The hyperfine ground state of a metal ion with 3 nuclei

A spin 1, S₁, has H = Σ A S₁·I (model values, MHz) with 1 × ⁵⁹Co (I = 7/2, A = 60), 1 × ¹⁴N (I = 1, A = 24) and 1 × ³¹P (I = 1/2, A = −15). Bound the lowest energy E₀.

Bounds are rounded outwards (lower ones down, upper ones up), term by term in the sums for δ. Errors come from the printed bounds.

E₀ is at least the sum of the minima of H's parts, and for spins a ≤ b a dot product lies between −a(b+1) and ab. Nucleus by nucleus, E₀ ≥ −60×1×(7/2 + 1) − 24×1×(1 + 1) − 15×1×(1/2) = −325.5.

Call the groups' total spins S₂ to S₄. A star of bonds has no sign problem, so by Perron–Frobenius the ground state has each at its largest size, K = 7/2 for S₂, 1 for S₃ and 1/2 for S₄. Lieb–Mattis gives its total spin, S = |7/2 + 1 − 1/2 − 1| = 3. The collinear state gives E₀ ≤ −1×(60×7/2 + 24×1 + 15×1/2) = −241.5, and group by group E₀ ≥ −60×1×(7/2 + 1) − 24×1×(1 + 1) − 15×1×(1/2) = −325.5.

Slice the couplings into nested layers, each with one coupling to a sum of spins S(…):
  36 S₁·S₂ ≥ −36×1×(7/2 + 1) = −162
  24 S₁·S(2,3) ≥ −24×1×(9/2 + 1) = −132
  −15 S₁·S₄ ≥ −15×1×(1/2) = −7.5
So E₀ ≥ −301.5.

The negative couplings give at least −7.5, and the positive ones can be treated better. Split S₁ into 2 spins 1/2, and minimize each alone. For spin 1/2 and A > 0 the ground state has every group up and the central spin down, mixed with single flip-flops. Its energy is −ΣAK/2 − δ, where the secular equation reads δ = Σ A²K/(2ΣAK + 2δ − A). Here 2ΣAK = 468 and A²K = 60²×7/2 = 12600, 24²×1 = 576. The right side falls with δ, so upper and lower bounds alternate, starting from half the largest A:
  δ ≤ 30 gives δ ≥ 12600/468 + 576/504 ≥ 26.92 + 1.14 = 28.06
  δ ≥ 28.06 gives δ ≤ 12600/464.12 + 576/500.12 ≤ 27.15 + 1.16 = 28.31
So E₀ ≥ −7.5 − 2×(468/4 + 28.31) = −298.12.

From above, couple spins of sizes a and b to c (a ⊗ b → c), step by step. In a coupled state Sᵢ acts as gᵢS(X) (projection theorem), with g = 1 at first. Joining X to Y adds the energy G times the product S(X)·S(Y), where G = Σ A gᵢgⱼ over the bonds between them:
  S₁ with S₂, 1 ⊗ 7/2 → 5/2: product (8.75 − 2 − 15.75)/2 = −4.5, G = 60, energy −270; g scales by (2 − 4.5)/8.75 = −2/7 and 9/7.
  S(1,2) with S₃, 5/2 ⊗ 1 → 7/2: product (15.75 − 8.75 − 2)/2 = 2.5, G = 24×(−2/7) = −48/7, energy −120/7; g scales by (8.75 + 2.5)/15.75 = 5/7 and 2/7.
  S(1,2,3) with S₄, 7/2 ⊗ 1/2 → 3: product (12 − 15.75 − 0.75)/2 = −2.25, G = −15×(−10/49) = 150/49, energy −675/98.
So E₀ ≤ −270 − 120/7 − 675/98 = −28815/98, with S = 3.

Diagonalizing 14 states certifies −297.67 ≤ E₀ ≤ −297.66 MHz. Measured from the upper end, and relative to the 56.16 that it gains below the collinear state, the errors are 50% for nuclei, 50% for groups, 6.8% for layers, 0.82% for δ and 6.5% for the coupled state. At total Sᶻ = 3, ⟨Sᶻ⟩ ≈ −0.731 for S₁, 3.140 for S₂, 0.965 for S₃ and −0.374 for S₄.